Hydrogen in a 120° wedge of a ball with a harmonic potential and a Neumann wall: Temple and Lehmann bounds

In atomic units, H = −½∇² − 1/r + 0.0002r² acts in the 3D continuum region r < 12, 0 < φ < 2π/3, with ∂ψ/∂r = 0 at r = 12 and ψ = 0 on the flat part of the boundary. The wave function is regular at r = 0. Enclose E, the second level with the angular factor (sin θ)^(3/2) sin(3φ/2). Levels are counted within that sector.

Bounds, including intermediate ones, are rounded outwards (lower ones down, upper ones up). Gaps and percentages come from the printed numbers.

If E < ρ ≤ E₃, the third level, then (H − E)(H − ρ) ≥ 0. That gives Temple's E ≥ ⟨H⟩ − variance/(ρ − ⟨H⟩) whenever ⟨H⟩ < ρ. A polynomial with two nodes whose local energy Hψ/ψ is proved to exceed 0.148 shows that E₃ does too. Rounding down, take ρ = 0.14.

The angular factor is an eigenfunction of the angular Laplacian with eigenvalue −15/4. Put r = 12x and write the radial function as r^(3/2) f(x). On 0 < x < 1,
  Hf = [−625x f″ − 3125f′ − (15000 − 5184x³)f]/(180000x).
The measure is x⁵ dx, and f needs f′(1) = −(3/2)f(1). The first three basis functions are
  f₁ = 5 − 3x,  Hf₁ = −(35/96)/x + 1/4 + (18/125)x² − (54/625)x³
  f₂ = 7x − 5x²,  Hf₂ = −(35/288)/x − 3/8 + (5/12)x + (126/625)x³ − (18/125)x⁴
  f₃ = 9x² − 7x³,  Hf₃ = −3/8 − (23/96)x + (7/12)x² + (162/625)x⁴ − (126/625)x⁵
i, j | ⟨fᵢ, fⱼ⟩ | ⟨fᵢ, Hfⱼ⟩ | ⟨Hfᵢ, Hfⱼ⟩
1, 1 | 169/168 | −256961/4200000 | ≈0.00469715598
1, 2 | 11/12 | −1037279/19800000 | ≈0.00407343046
2, 2 | 61/72 | −24559/550000 | ≈0.00359519603
1, 3 | 301/360 | −716939/15840000 | ≈0.00361923918
2, 3 | 43/55 | −7873889/205920000 | ≈0.00327899581
3, 3 | 481/660 | −92189/2860000 | ≈0.00310934819

The 2×2 secular equation ε² + 0.0590810ε − 0.00104923 ≈ 0 has roots −0.073379 and 0.014299 (rounded up), so E ≤ 0.014299. Lehmann's vector, which maximizes the Temple bound, is near
  f = 5f₁ − 6f₂ = 25 − 57x + 30x²,
  Hf = −(35/32)/x + 7/2 − (5/2)x + (18/25)x² − (1026/625)x³ + (108/125)x⁴,
with ⟨H⟩ ≈ 0.0096 and variance 0.003684. Subtracting 0.003684/0.1304 ≈ 0.0283 gives E ≥ −0.0187.
The 3×3 secular equation ε³ − 0.1067465ε² − 0.01560201ε − 1.095436e-4 ≈ 0 has roots −0.077127, −0.0074244 and 0.19130 (rounded up), so E ≤ −0.0074244. Lehmann's vector is near
  f = 10f₁ − 17f₂ + 6f₃ = 50 − 149x + 139x² − 42x³,
  Hf = −(455/288)/x + 53/8 − (409/48)x + (247/50)x² − (2682/625)x³ + (2502/625)x⁴ − (756/625)x⁵,
with ⟨H⟩ ≈ −0.002574 and variance 0.0012700. Subtracting 0.0012700/0.14257 ≈ 0.008908 gives E ≥ −0.01149.

More polynomials close the gap, which is given relative to Δ = E₃ − E ≈ 0.159:
functions | Ritz upper | Temple with Ritz's vector | Lehmann lower | gap/Δ | seconds
2 | 0.015 | −0.020 | −0.018 | 0.21 | 0.002
3 | −0.0074 | −0.0153 | −0.0111 | 0.023 | 0.003
4 | −0.01011 | −0.01093 | −0.01072 | 0.0038 | 0.006
5 | −0.010255 | −0.010285 | −0.010278 | 1.4e-4 | 0.006
7 | −0.010258864 | −0.010258883 | −0.010258879 | 9.4e-8 | 0.01

At ρ = 0.14, raising the lower bound from −0.0111 to −0.010258879 closes 23% of the 3-function gap.

Local-energy bounds on the same level with ∂ψ/∂r = −σψ at r = 12:
σ | lower | upper
0 | −0.01026 | −0.01025
0.08 | −0.00031 | −0.00030
0.8 | 0.04071 | 0.04072
∞ (ψ = 0) | 0.06569 | 0.06570
The level crosses zero between σ = 0.08 and 0.8.